A ring of 23 squares around 1/2 of a flux quantum

· A B · · C ·
· D E F G H ·
I J K ○ ○ L M
N O ○ ○ P Q ·
R S T U V W ·

A flux f = 1/2 threads the hole ○, and the lettered unit squares are field-free, with Neumann walls. Bound the lowest eigenvalue λ₁ of the continuum magnetic Laplacian.

Bounds, including those on the difference between two levels, are rounded outwards (lower ones down, upper ones up). Gaps and that difference come from the printed bounds.

For an upper bound, let ψ have constant modulus, and let its phase change only across the strips from the hole to the outside: F, G, T and U of length 1; LM, NO, PQ and PV of length 2; BEK and IJK of length 3. They cross at right angles in K and P, and add like resistors, to Σ1/length = 20/3, so λ₁ ≤ π²/(23×20/3) ≤ 0.0644.

From below, split ψ into its means on the squares and a remainder, which costs at least π². That gives 1/λ₁ ≤ 1/a + 1/π², where a is the lowest level of the squares' graph Laplacian, with the phase π on ST. Less 0.0312, that matrix has these Gaussian pivots:

square | neighbours | diagonal | pivot
A | B D | 1.9688 | 1.969
B | A E | 1.9688 | 1.461
C | H | 0.9688 | 0.969
D | A E J | 2.9688 | 2.284
E | B D F K | 3.9688 | 2.489
F | E G | 1.9688 | 1.567
G | F H | 1.9688 | 1.331
H | C G L | 2.9688 | 1.185
I | J N | 1.9688 | 1.969
J | D I K O | 3.9688 | 2.819
K | E J | 1.9688 | 0.741
L | H M Q | 2.9688 | 2.063
M | L | 0.9688 | 0.484
N | I O R | 2.9688 | 2.283
O | J N S | 2.9688 | 1.481
P | Q V | 1.9688 | 1.969
Q | L P W | 2.9688 | 1.458
R | N S | 1.9688 | 1.285
S | O R T | 2.9688 | 0.729
T | S U | 1.9688 | 0.598
U | T V | 1.9688 | 0.296
V | P U W | 2.9688 | 0.188
W | Q V | 1.9688 | 0.033

All 23 are positive, so a > 0.0312 and λ₁ ≥ 0.0311. On Crouzeix–Raviart triangles of diameter h:

h | edges | Liu's bound | linear Ritz | gap/Ritz | time
1 | 156 | 0.0339 | 0.0420 | 19% | 20 ms
1/2 | 588 | 0.0359 | 0.0393 | 8.7% | 40 ms
1/4 | 2280 | 0.0369 | 0.0382 | 3.4% | 50 ms
1/8 | 8976 | 0.03727 | 0.03779 | 1.4% | 0.3 s

Given Liu's bound on a higher level, Lehmann–Goerisch with quartic elements encloses two.

f | graph bound | given | λ₁ | λ₂ | strips' bound
1/10 | 0.00151 | λ₃ ≥ 0.253 | 0.001827 to 0.001828 | 0.1255 to 0.1256 | 3π²/11500 ≤ 0.00258
1/5 | 0.00603 | λ₃ ≥ 0.278 | 0.007268 to 0.007270 | 0.1072 to 0.1073 | 3π²/2875 ≤ 0.0103
3/10 | 0.0133 | λ₃ ≥ 0.309 | 0.01616 to 0.01617 | 0.08613 to 0.08614 | 27π²/11500 ≤ 0.0232
2/5 | 0.0231 | λ₃ ≥ 0.342 | 0.02795 to 0.02796 | 0.06618 to 0.06619 | 12π²/2875 ≤ 0.0412
9/20 | 0.0283 | λ₃ ≥ 0.358 | 0.03411 to 0.03412 | 0.05790 to 0.05791 | 243π²/46000 ≤ 0.0522
1/2 | 0.0311 | λ₃ ≥ 0.369 | 0.03752 to 0.03753 | 0.05378 to 0.05379 | 3π²/460 ≤ 0.0644

At f = 1/2 they avoid crossing by 0.0162 to 0.0163, and the lower quartic state has these probabilities, in percent and uncertified:

   ·  8.3  7.9    ·    ·  2.2    ·
   ·  8.0  7.4  5.6  3.3  1.8    ·
 7.7  7.7  7.6    ○    ○  0.7  0.7
 7.2  6.8    ○    ○ <0.1  0.1    ·
 6.7  5.6  3.3  1.2  0.2 <0.1    ·